IMS localization for a quartic double well

(a) A particle on the line has H = −d²/dx² + V with V = x⁴/4 − x³/16 − 2x² (ħ²/2m = 1). E₀ is its lowest energy. Bound E₀ from below by treating each well separately.
(b) As in (a), with V = x⁴/4 − x³/8 − 2x².

Bounds are rounded outwards (lower ones down, upper ones up), and the cost α′² is rounded up. Gaps and percentages come from the rounded numbers as printed.

(a) Let J₊ = sin α and J₋ = cos α, where α rises linearly from 0 to π/2 across |x| < L. Then H = ΣJ(H − α′²)J. On each piece, −d²/dx² ≥ W′ − W² can use its own W; put U = V + W′ − W². With L = 1, the cost inside is α′² = π²/16 < 5/8.

Right piece. W = x²/3 − x/6 − 1 gives U = 5x⁴/36 + 7x³/144 − 49x²/36 + x/3 − 7/6. For x = 1 + t with t ≥ 0, U = 5t⁴/36 + 29t³/48 − 55t²/144 − 27t/16 − 289/144, and
  U + 27/8 = (t − 1)²(5t²/36 + 127t/144 + 173/144) + (1/24)(t − 2)² ≥ 0
For |x| ≤ 1,
  U + 133/48 = 5x⁴/36 + 7x³/144 − 49x²/36 + x/3 + 77/48 = (x + 1)[(1 − x)[(1 − x)(5x/36 + 3/16) + 149/144] + 55/144] ≥ 0
The piece's bound is min(−27/8, −133/48 − 5/8) = −163/48.

Left piece. W = 1/2 − x²/4 gives U = 3x⁴/16 − x³/16 − 7x²/4 − x/2 − 1/4. For x = −1 − t with t ≥ 0, U = 3t⁴/16 + 13t³/16 − 7t²/16 − 33t/16 − 5/4, and
  U + 17/6 = (t − 1)²(3t²/16 + 53t/48 + 19/12) + t³/12 ≥ 0
For |x| ≤ 1,
  U + 19/8 = 3x⁴/16 − x³/16 − 7x²/4 − x/2 + 17/8 = (1 − x)[(x + 1)[(x + 1)(1/4 − 3x/16) + 21/16] + 9/16] ≥ 0
The piece's bound is min(−17/6, −19/8 − 5/8) = −3. Hence E₀ ≥ −163/48 > −3.396.

Upper bound. The mean energy of any trial state is at least E₀. Take ψ = φ = e^(−(x − 15/8)²), so that ψ′/φ = 15/4 − 2x. Averaging over the normalized φ², x is Gaussian with mean 15/8 and variance 1/4, so ⟨x⟩ = 15/8, ⟨x²⟩ = 241/64, ⟨x³⟩ = 4095/512 and ⟨x⁴⟩ = 72993/4096. Then
  kinetic = ⟨4x² − 15x + 225/16⟩ = 241/16 − 225/8 + 225/16 = 1
  potential = ⟨x⁴/4 − x³/16 − 2x²⟩ = 72993/16384 − 4095/8192 − 241/32 = −58589/16384
and E₀ ≤ 1 − 58589/16384 < −2.575.

So −3.396 ≤ E₀ ≤ −2.575, a gap of 43% of the zero-point energy (1.91). Numerically (uncertified) E₀ ≈ −2.6281. On the same scale the lower bound misses it by 40%, and the upper by 2.8%. One quadratic W for the whole line would reach about −3.973 (uncertified).

(b) With L = 1, the cost inside is α′² = π²/16 < 5/8.

Right piece. W = 7x²/16 − 5x/16 − 19/16 gives U = 15x⁴/256 + 19x³/128 − 271x²/256 + 17x/128 − 441/256. For x = 1 + t with t ≥ 0, U = 15t⁴/256 + 49t³/128 − 67t²/256 − 167t/128 − 625/256, and
  U + 73/20 = t(t − 1)²(15t/256 + 1/2) + (87/128)(t − 77/58)² + 791/74240 ≥ 0
For |x| ≤ 1,
  U + 769/256 = (x + 1)[(1 − x)[(1 − x)(15x/256 + 53/256) + 203/256] + 9/32] ≥ 0
The piece's bound is min(−73/20, −769/256 − 5/8) = −73/20.

Left piece. W = 0 gives U = x⁴/4 − x³/8 − 2x². For x = −1 − t with t ≥ 0, U = t⁴/4 + 9t³/8 − t²/8 − 21t/8 − 13/8, and
  U + 13/4 = t⁴/4 + 9t³/8 − t²/8 − 21t/8 + 13/8 = (t − 1)²(t²/4 + 13t/8 + 5/8) + (9/4)(t − 2/3)² ≥ 0
For |x| ≤ 1,
  U + 15/8 = x⁴/4 − x³/8 − 2x² + 15/8 = (1 − x)[(x + 1)[(x + 1)(3/8 − x/4) + 11/8] + 1/8] ≥ 0
The piece's bound is min(−13/4, −15/8 − 5/8) = −13/4. Hence E₀ ≥ −73/20 = −3.65.

Upper bound. Take ψ = φ = e^(−(x − 2)²), so that ψ′/φ = 4 − 2x. Averaging over the normalized φ², x is Gaussian with mean 2 and variance 1/4, so ⟨x⟩ = 2, ⟨x²⟩ = 17/4, ⟨x³⟩ = 19/2 and ⟨x⁴⟩ = 355/16. Then
  kinetic = ⟨4x² − 16x + 16⟩ = 17 − 32 + 16 = 1
  potential = ⟨x⁴/4 − x³/8 − 2x²⟩ = 355/64 − 19/16 − 17/2 = −265/64
and E₀ ≤ 1 − 265/64 = −201/64 < −3.14.

So −3.65 ≤ E₀ ≤ −3.14, a gap of 26% of the zero-point energy (1.97). Numerically (uncertified) E₀ ≈ −3.181. On the same scale the lower bound misses it by 24%, and the upper by 2.1%. One quadratic W for the whole line would reach about −4.08 (uncertified).